Bounds on the magnetization of the t–J model on the stub chain at n = 1/3

Spin-½ electrons move on an infinite one-dimensional lattice with sites A, B and C in each cell, and the operators c are projected so that no site is doubly occupied. Each cell's bonds, with the far end's cell offset in brackets, are of two types:
  α (backbone): A–B, B–A(1), with t = 1, J = 0.2
  β (stubs): A–C, with t = 2, J = 0.8
Coordination numbers are 3 for A, 2 for B, and 1 for C.

  H = Σ_bonds [−t T_ij + J(S_i·S_j − (1/4) n_i n_j)],

with T_ij = Σ_σ (c†_iσ c_jσ + h.c.), n_i = n_i↑ + n_i↓ and S_i the spin at i. There are n = 1/3 electrons per site, or 1 per cell. Let m be twice the total Sᶻ per site, and e(m) the lowest energy per site at that m. How large can m be in a ground state, with and without a field term −b m?

Bounds are rounded outwards (lower ones down, upper ones up), and the lines' intercepts down. Percentages come from the printed numbers, and the percentage of saturation is rounded up.

Lower bounds come from Anderson's argument. In a symmetry-averaged state equivalent terms have equal means, so one cell of H − μ Σ n_i − 2bSᶻ has the same mean as any cluster operator h with the same total coefficient for each type of term. That mean is at least the lowest level of h over all particle numbers. The coefficients are optimized on the sites A0 B0 A1 B1 C1, and then on A0 B0 C0 A1 B1 C1 A2 B2 C2, in 5 s a point. Sites are named by position, so B1 is site B of cell 1. Upper bounds are from matrix-product states of bond dimension up to 56. The gap between the two is given relative to the energy 0.8044 that the lowest trial state gains over uncorrelated sites, filled at random. These have energy −0.0111.

At m = 1/15, with sites numbered from 1 as listed, the coefficients on five sites, at μ = −1.48 and b = 0.03, round to
  h = −0.56 T_12 − 1.03 T_23 − 0.41 T_34 − 2 T_35 + 0.77 S_1·S_2 − 0.31 S_2·S_3 − 0.06 S_3·S_4 + 0.8 S_3·S_5 + 0.23 n_1 n_2 − 0.59 n_2 n_3 + 0.26 n_3 n_4 − 0.2 n_3 n_5 + 0.24 n_1 + 1.24 n_3 + 1.47 n_2 + 0.01 n_4 + 1.48 n_5 − 0.06 Sᶻ_1 + 0.02 Sᶻ_2 − 0.08 Sᶻ_4 − 0.06 Sᶻ_5.
With 0, 1, 2, … electrons the lowest levels are about 0.00, −1.021, −1.023, −0.83, 0.27, 2.91. The proved minimum gives e ≥ [−1.0230 − 1.48 + 0.03 × 0.2]/3 ≥ −0.8324. A separate certificate, not shown, has less rounded coefficients, and its own minimum over all particle numbers gives −0.8321.

At m = 2/9, the coefficients on five sites, at μ = −1.172 and b = 0.054, round to
  h = −0.433 T_12 − 1.004 T_23 − 0.563 T_34 − 2 T_35 + 0.422 S_1·S_2 + 0.098 S_2·S_3 − 0.12 S_3·S_4 + 0.8 S_3·S_5 − 0.097 n_1 n_2 − 0.094 n_2 n_3 + 0.091 n_3 n_4 − 0.2 n_3 n_5 + 0.201 n_1 + 0.971 n_3 + 1.092 n_2 + 0.08 n_4 + 1.172 n_5 − 0.084 Sᶻ_1 − 0.024 Sᶻ_3 − 0.024 Sᶻ_2 − 0.084 Sᶻ_4 − 0.108 Sᶻ_5.
The levels are about 0.00, −1.339, −1.339, −1.17, −0.34, 2.25. The proved minimum gives e ≥ [−1.3389 − 1.172 + 0.054 × 2/3]/3 ≥ −0.8250.

The table's other lower bounds, including all those on 9 sites, come from separate certificates that are not shown. Unless stated otherwise, what follows uses the better lower bound in each row. Full polarization is m = 1/3. Each certificate holds at every m, as a line of slope b below e(m).
m | lower bound, 5 sites | lower bound, 9 sites | upper bound | gap | the better bound's line
0 | −0.8325 | −0.8189 | −0.8155 | 0.42% | −0.8189
1/15 | −0.8321 | −0.8187 | −0.8152 | 0.44% | −0.8193 + 0.008m
1/9 | −0.8303 | −0.8182 | −0.8147 | 0.44% | −0.8205 + 0.02m
1/6 | −0.8278 | −0.8167 | −0.8139 | 0.35% | −0.8212 + 0.027m
1/5 | −0.8262 | −0.8158 | −0.8133 | 0.31% | −0.8214 + 0.028m
2/9 | −0.8250 | −0.8152 | −0.8129 | 0.29% | −0.8215 + 0.028m
1/3 | −0.8166 | −0.8118 | −0.8106 | 0.15% | –
At full polarization any large enough b will do, so no line is listed.

Without a field, no line may lie above a trial energy at the ground state's m. Here the state with m = 0 reaches −0.8155, so m ≤ (−0.8155 + 0.8214)/0.028 ≤ 0.22. That is 66% of saturation at most. By convexity and spin reversal e(0) is the minimum, so full polarization costs at least −0.8118 + 0.8155 = 0.0037 and at most −0.8106 + 0.8189 = 0.0083 per site. To beat the state with m = 1/9, saturation needs b ≥ (−0.8118 + 0.8147)/(2/9) ≥ 0.013.

Convexity also brackets the field that holds a given m between chords (lower limits under 0.01 are left out):
  m = 1/15: b ≤ (−0.8106 + 0.8187)/(4/15) ≤ 0.04
  m = 1/9: b ≤ (−0.8106 + 0.8182)/(2/9) ≤ 0.04
  m = 1/6: b ≤ (−0.8106 + 0.8167)/(1/6) ≤ 0.04
  m = 1/5: b ≤ (−0.8106 + 0.8158)/(2/15) ≤ 0.04
  m = 2/9: b ≤ (−0.8106 + 0.8152)/(1/9) ≤ 0.05